Local energies for a lattice exciton on a graph of six sites and eleven bonds

The bonds ⟨ij⟩ are 1–2, 1–3, 1–4, 2–3, 2–4, 2–5, 3–5, 3–6, 4–5, 4–6, 5–6. An electron hops with amplitude −t and a hole with −t′. They have energy U on the same site and V on bonded sites. Enclose the lowest eigenvalue E₀ for
  (a) t = 1 on 2–3, 2–4, 2–5, 3–5, 4–5 and 2 elsewhere; t′ = 3 on 1–2, 2–5, 5–6, 1 on 1–3, 1–4, 3–6, 4–6 and 2 elsewhere; U = −6; V = 0
  (b) t = 3; t′ = 3; U = −3; V = −1

Bounds are rounded outwards (lower ones down, upper ones up). Percentages come from the rounded numbers as printed.

(a) Let ψ depend on the particles' sites, in the order named. No off-diagonal element is positive, so by Perron–Frobenius some ground state is nonnegative and has every symmetry. Up to the site permutations (3 4) and (1 6)(2 5), the amplitudes (with their weights) are ψ₁ on [1,1] (2), ψ₂ on [1,2] (2), ψ₃ on [1,3] (4), ψ₄ on [1,5] (2), ψ₅ on [1,6] (2), ψ₆ on [2,1] (2), ψ₇ on [2,2] (2), ψ₈ on [2,3] (4), ψ₉ on [2,5] (2), ψ₁₀ on [2,6] (2), ψ₁₁ on [3,1] (4), ψ₁₂ on [3,2] (4), ψ₁₃ on [3,3] (2), ψ₁₄ on [3,4] (2). The weight w counts the configurations that share an amplitude. H is symmetric for the squared norm Σ wψ², and ⟨H⟩ = Σ wψ(Hψ)/Σ wψ². On the amplitudes, H acts as
  (Hψ)₁ = −6ψ₁ − 3ψ₂ − 2ψ₃ − 2ψ₆ − 4ψ₁₁
  (Hψ)₂ = −3ψ₁ − 4ψ₃ − 3ψ₄ − 2ψ₇ − 4ψ₁₂
  (Hψ)₃ = −ψ₁ − 2ψ₂ − 2ψ₄ − ψ₅ − 2ψ₈ − 2ψ₁₃ − 2ψ₁₄
  (Hψ)₄ = −3ψ₂ − 4ψ₃ − 3ψ₅ − 2ψ₉ − 4ψ₁₂
  (Hψ)₅ = −2ψ₃ − 3ψ₄ − 2ψ₁₀ − 4ψ₁₁
  (Hψ)₆ = −2ψ₁ − 3ψ₇ − 2ψ₈ − ψ₁₀ − 2ψ₁₁
  (Hψ)₇ = −2ψ₂ − 3ψ₆ − 6ψ₇ − 4ψ₈ − 4ψ₉ − 2ψ₁₂
  (Hψ)₈ = −2ψ₃ − ψ₆ − 2ψ₇ − ψ₈ − 2ψ₉ − ψ₁₀ − ψ₁₃ − ψ₁₄
  (Hψ)₉ = −2ψ₄ − 4ψ₇ − 4ψ₈ − 3ψ₁₀ − 2ψ₁₂
  (Hψ)₁₀ = −2ψ₅ − ψ₆ − 2ψ₈ − 3ψ₉ − 2ψ₁₁
  (Hψ)₁₁ = −2ψ₁ − 2ψ₅ − ψ₆ − ψ₁₀ − 3ψ₁₂ − ψ₁₃ − ψ₁₄
  (Hψ)₁₂ = −2ψ₂ − 2ψ₄ − ψ₇ − ψ₉ − 3ψ₁₁ − 3ψ₁₂ − 2ψ₁₃ − 2ψ₁₄
  (Hψ)₁₃ = −4ψ₃ − 2ψ₈ − 2ψ₁₁ − 4ψ₁₂ − 6ψ₁₃
  (Hψ)₁₄ = −4ψ₃ − 2ψ₈ − 2ψ₁₁ − 4ψ₁₂
The row sums are −17, −16, −12, −16, −11, −10, −21, −11, −15, −10, −11, −16, −18, −12, so E₀ ≥ −21 (Gershgorin).

For any positive ψ, the lowest level is a weighted average of the entry-by-entry ratios Hψ/ψ, as the overlap of ψ with that nonnegative ground state shows. So the least ratio is a lower bound (Barta), while ⟨H⟩ is an upper bound. ψ = (3, 3, 2, 3, 2, 2, 4, 2, 3, 2, 2, 3, 3, 2) gives Hψ = (−43, −46, −31, −41, −25, −28, −62, −29, −42, −23, −28, −44, −46, −28), with ratios of about −14.33, −15.33, −15.5, −13.67, −12.5, −14, −15.5, −14.5, −14, −11.5, −14, −14.67, −15.33, −14. The least gives E₀ ≥ −31/2 = −15.5, and ⟨H⟩ = (−258 − 276 − 248 − 246 − 100 − 112 − 496 − 232 − 252 − 92 − 224 − 528 − 276 − 112)/(18 + 18 + 16 + 18 + 8 + 8 + 32 + 16 + 18 + 8 + 16 + 36 + 18 + 8) = −1726/119 ≤ −14.5042.

ψ = (11, 12, 8, 10, 6, 7, 15, 7, 10, 6, 7, 11, 12, 7) gives Hψ = (−160, −169, −113, −150, −86, −101, −225, −105, −148, −77, −99, −161, −176, −104), with ratios of about −14.55, −14.08, −14.125, −15, −14.33, −14.43, −15, −15, −14.8, −12.83, −14.14, −14.64, −14.67, −14.86. The least gives E₀ ≥ −15, and ⟨H⟩ = (−3520 − 4056 − 3616 − 3000 − 1032 − 1414 − 6750 − 2940 − 2960 − 924 − 2772 − 7084 − 4224 − 1456)/(242 + 288 + 256 + 200 + 72 + 98 + 450 + 196 + 200 + 72 + 196 + 484 + 288 + 98) ≤ −14.5694.

Hence −15 ≤ E₀ ≤ −14.5694, a gap of 5.0% of the trial energy's depth below the best unsymmetrized configuration (at −6). Numerically (uncertified) E₀ ≈ −14.5847, so the lower bound has 96% of the slack.

(b) Now
  (Hψ)₁ = −3ψ₁ − 3ψ₂ − 6ψ₃ − 3ψ₆ − 6ψ₁₁
  (Hψ)₂ = −3ψ₁ − ψ₂ − 6ψ₃ − 3ψ₄ − 3ψ₇ − 6ψ₁₂
  (Hψ)₃ = −3ψ₁ − 3ψ₂ − ψ₃ − 3ψ₄ − 3ψ₅ − 3ψ₈ − 3ψ₁₃ − 3ψ₁₄
  (Hψ)₄ = −3ψ₂ − 6ψ₃ − 3ψ₅ − 3ψ₉ − 6ψ₁₂
  (Hψ)₅ = −6ψ₃ − 3ψ₄ − 3ψ₁₀ − 6ψ₁₁
  (Hψ)₆ = −3ψ₁ − ψ₆ − 3ψ₇ − 6ψ₈ − 3ψ₁₀ − 6ψ₁₁
  (Hψ)₇ = −3ψ₂ − 3ψ₆ − 3ψ₇ − 6ψ₈ − 6ψ₉ − 6ψ₁₂
  (Hψ)₈ = −3ψ₃ − 3ψ₆ − 3ψ₇ − 4ψ₈ − 3ψ₉ − 3ψ₁₀ − 3ψ₁₃ − 3ψ₁₄
  (Hψ)₉ = −3ψ₄ − 6ψ₇ − 6ψ₈ − ψ₉ − 3ψ₁₀ − 6ψ₁₂
  (Hψ)₁₀ = −3ψ₅ − 3ψ₆ − 6ψ₈ − 3ψ₉ − 6ψ₁₁
  (Hψ)₁₁ = −3ψ₁ − 3ψ₅ − 3ψ₆ − 3ψ₁₀ − ψ₁₁ − 3ψ₁₂ − 3ψ₁₃ − 3ψ₁₄
  (Hψ)₁₂ = −3ψ₂ − 3ψ₄ − 3ψ₇ − 3ψ₉ − 3ψ₁₁ − 4ψ₁₂ − 3ψ₁₃ − 3ψ₁₄
  (Hψ)₁₃ = −6ψ₃ − 6ψ₈ − 6ψ₁₁ − 6ψ₁₂ − 3ψ₁₃
  (Hψ)₁₄ = −6ψ₃ − 6ψ₈ − 6ψ₁₁ − 6ψ₁₂
The row sums are −21, −22, −22, −21, −18, −22, −27, −25, −25, −21, −22, −25, −27, −24, so E₀ ≥ −27.

ψ = (4, 4, 4, 4, 3, 4, 6, 5, 5, 4, 4, 5, 5, 5) gives Hψ = (−84, −100, −94, −90, −72, −100, −132, −119, −125, −90, −94, −119, −123, −108), with ratios −21, −25, −23.5, −22.5, −24, −25, −22, −23.8, −25, −22.5, −23.5, −23.8, −24.6, −21.6. The least gives E₀ ≥ −25, and ⟨H⟩ = (−672 − 800 − 1504 − 720 − 432 − 800 − 1584 − 2380 − 1250 − 720 − 1504 − 2380 − 1230 − 1080)/(32 + 32 + 64 + 32 + 18 + 32 + 72 + 100 + 50 + 32 + 64 + 100 + 50 + 50) = −164/7 ≤ −23.4285.

ψ = (10, 12, 11, 11, 9, 12, 16, 14, 15, 11, 11, 14, 15, 13) gives Hψ = (−234, −273, −263, −258, −198, −273, −378, −335, −345, −258, −263, −335, −345, −300), with ratios of about −23.4, −22.75, −23.91, −23.45, −22, −22.75, −23.625, −23.93, −23, −23.45, −23.91, −23.93, −23, −23.08. The least gives E₀ ≥ −335/14 ≥ −23.9286, and ⟨H⟩ = (−4680 − 6552 − 11572 − 5676 − 3564 − 6552 − 12096 − 18760 − 10350 − 5676 − 11572 − 18760 − 10350 − 7800)/(200 + 288 + 484 + 242 + 162 + 288 + 512 + 784 + 450 + 242 + 484 + 784 + 450 + 338) ≤ −23.4688.

Hence −23.9286 ≤ E₀ ≤ −23.4688, a gap of 2.2% of the trial energy's depth below the best unsymmetrized configuration (at −3). Numerically E₀ ≈ −23.4769, so the lower bound has 98% of the slack.